Ground-state bootstrap of a circuit of four Josephson junctions on three islands

Superconducting islands 1, 2 and 3 and the ground, 0, are joined by the junctions 1–0, 1–2, 1–3 (flux phase π) and 3–0 (area 0.75). A junction of the default area, 1, has capacitance C and Josephson energy 2, in units of e²/2C. A further capacitance 2C joins each of 1–2 and 2–3. H = 4nᵀc⁻¹n + V, where c is the capacitance matrix in units of C, nⱼ = −i ∂/∂φⱼ counts Cooper pairs, with no cut-off, and
  V = −2 cos φ₁ − 1.5 cos φ₃ + 2 cos(φ₁ − φ₃) − 2 cos(φ₁ − φ₂).
Bound the ground energy E₀ on both sides.

Bounds, including derived ones, are rounded outwards (lower ones down, upper ones up). Gaps and growth factors come from the printed numbers.

Here c = [5, −3, −1; −3, 5, −2; −1, −2, 3.75], so the charging energy is (59n₁² + 106n₁n₂ + 88n₁n₃ + 71n₂² + 104n₂n₃ + 64n₃²)/23. The ground state is invariant under (φ₁, φ₂, φ₃) → (−φ₁, −φ₂, −φ₃). For an angle θ, write i[H, θ] = 2κm with [θ, m] = i, and V′ = i[m, V]. The stationarity of m sin tθ is the recursion 2κt⟨m cos tθ m⟩ = ⟨V′ sin tθ⟩ − ½κt³⟨cos tθ⟩. For instance, at t = 1:
  θ = φ₁: κ = 59/23, m = (59n₁ + 53n₂ + 44n₃)/59, V′ = (118 sin φ₁ + 66 sin φ₃ − 30 sin(φ₁ − φ₃) + 12 sin(φ₁ − φ₂))/59
    ⟨m cos θ m⟩ = (2714 − 3481⟨cos φ₁⟩ + 276⟨cos φ₂⟩ − 690⟨cos φ₃⟩ − 2714⟨cos 2φ₁⟩ − 1518⟨cos(φ₁ + φ₃)⟩ + 1518⟨cos(φ₁ − φ₃)⟩ + 690⟨cos(2φ₁ − φ₃)⟩ − 276⟨cos(2φ₁ − φ₂)⟩)/13924
  θ = φ₁ − φ₃: κ = 35/23, m = (15n₁ + n₂ − 20n₃)/35, V′ = (30 sin φ₁ − 30 sin φ₃ − 70 sin(φ₁ − φ₃) + 28 sin(φ₁ − φ₂))/35
    ⟨m cos θ m⟩ = (−1610 + 690⟨cos φ₁⟩ + 690⟨cos φ₃⟩ − 1225⟨cos(φ₁ − φ₃)⟩ + 644⟨cos(φ₂ − φ₃)⟩ − 690⟨cos(2φ₁ − φ₃)⟩ − 690⟨cos(φ₁ − 2φ₃)⟩ + 1610⟨cos(2φ₁ − 2φ₃)⟩ − 644⟨cos(2φ₁ − φ₂ − φ₃)⟩)/4900

For a real periodic F, H is the local energy ε = (H exp F)/exp F plus a positive form in the operators ∂ⱼ − ∂ⱼF. Take
  F = 0.42 cos φ₁ + 0.27 cos φ₃ − 0.53 cos(φ₁ − φ₃) + 0.73 cos(φ₁ − φ₂)
  ∂₁F = −0.42 sin φ₁ + 0.53 sin(φ₁ − φ₃) − 0.73 sin(φ₁ − φ₂)
  ∂₂F = 0.73 sin(φ₁ − φ₂)
  ∂₃F = −0.27 sin φ₃ − 0.53 sin(φ₁ − φ₃)
  ε = (−376943 − 367160 cos φ₁ − 36792 cos φ₂ − 277620 cos φ₃ + 104076 cos 2φ₁ + 99792 cos(φ₁ + φ₃) + 449208 cos(φ₁ − φ₃) − 569600 cos(φ₁ − φ₂) + 108332 cos(φ₂ − φ₃) + 46656 cos 2φ₃ − 66780 cos(2φ₁ − φ₃) + 36792 cos(2φ₁ − φ₂) − 57240 cos(φ₁ − 2φ₃) − 31536 cos(φ₁ − φ₂ + φ₃) + 31536 cos(φ₁ − φ₂ − φ₃) + 98315 cos(2φ₁ − 2φ₃) − 108332 cos(2φ₁ − φ₂ − φ₃) + 127896 cos(2φ₁ − 2φ₂))/460000
A sum of squares proves ε ≥ −2.82, so E₀ ≥ −2.82.

At level L, an operator O combines products of up to L of V's exponentials, and of up to L − 1 with one nⱼ. Every state has ⟨O†O⟩ ≥ 0, and the ground state is stationary and has ⟨O†[H, O]⟩ ≥ 0 too. The least and greatest ⟨H⟩ that they allow bound E₀, by exactly checked semidefinite duals. The gap is from the lower bound to the best trial energy, relative to the energy gained from V, −E₀ ≈ 2.28.

L | operators | lower, from ⟨O†O⟩ alone | lower | upper | gap | seconds
1 | 12 | −2.72 | −2.52 | none | 0.10 | 0.1
2 | 62 | −2.314 | −2.2907 | −1.06 | 0.0032 | 6

Trial states give E₀ ≤ −0.86 (a product state) and E₀ ≤ −2.2834 (all |nⱼ| ≤ 9). The bootstrap's upper bound can't pass about −1.92, the ground energy with n shifted by (0.5, 0.5, 0.5), whose commutators are the same. With constraints left out at level 2:

restriction | lower | distance from the best trial energy grows by
⟨O†[H, O]⟩ ≥ 0 only at level 1, stationarity kept | −2.312 | ×3.9
no product of two exponentials | −2.328 | ×6.1
no new operator uses φ₁ | −2.313 | ×4.1
no new operator uses φ₁ − φ₃ | −2.329 | ×6.2
no new operator uses φ₁ − φ₂ | −2.371 | ×12

The constraints bound other means too. The last two columns are uncertified.

mean of | certified at level 2, with ⟨H⟩ ≤ the trial energy | an optimum of ⟨O†O⟩ ≥ 0 at level 1 | product state
cos φ₁ | [0.286, 0.351] | 0.40 | 0.61
cos(φ₁ − φ₂) | [0.735, 0.756] | 0.75 | 0.21
cos(φ₁ − φ₃) | [−0.603, −0.531] | −0.55 | 0.062
cos φ₃ | [−0.037, 0.024] | 0.072 | 0.10
n₁² | [0.607, 0.659] | 0.47 | 0.23
n₁n₂ | [−0.392, −0.352] | −0.28 | 0 within 10⁻⁴
n₃² | [0.218, 0.284] | 0.18 | 0.0054

O = −0.3 sin φ₁ + 0.3 sin φ₃ − sin(φ₁ − φ₃) − 0.7 sin(φ₁ − φ₂) has zero mean, ⟨O[H, O]⟩ ≤ 1.236 and ⟨O²⟩ ≥ 0.8, so E₁ − E₀ ≤ 1.545 (diagonalization gives 1.160). With a flux phase of 0 on junction 1–3 instead, level 2 and a trial state put E₀ in [−3.477, −3.466], lower by at least 1.17. Second-order perturbation theory gives −4.41, which is provably too low. The harmonic approximation min V + ½Σω, with min V ≈ −4.833 and ω ≈ 1.48, 2.31, 2.91, gives −1.483, which is provably too high.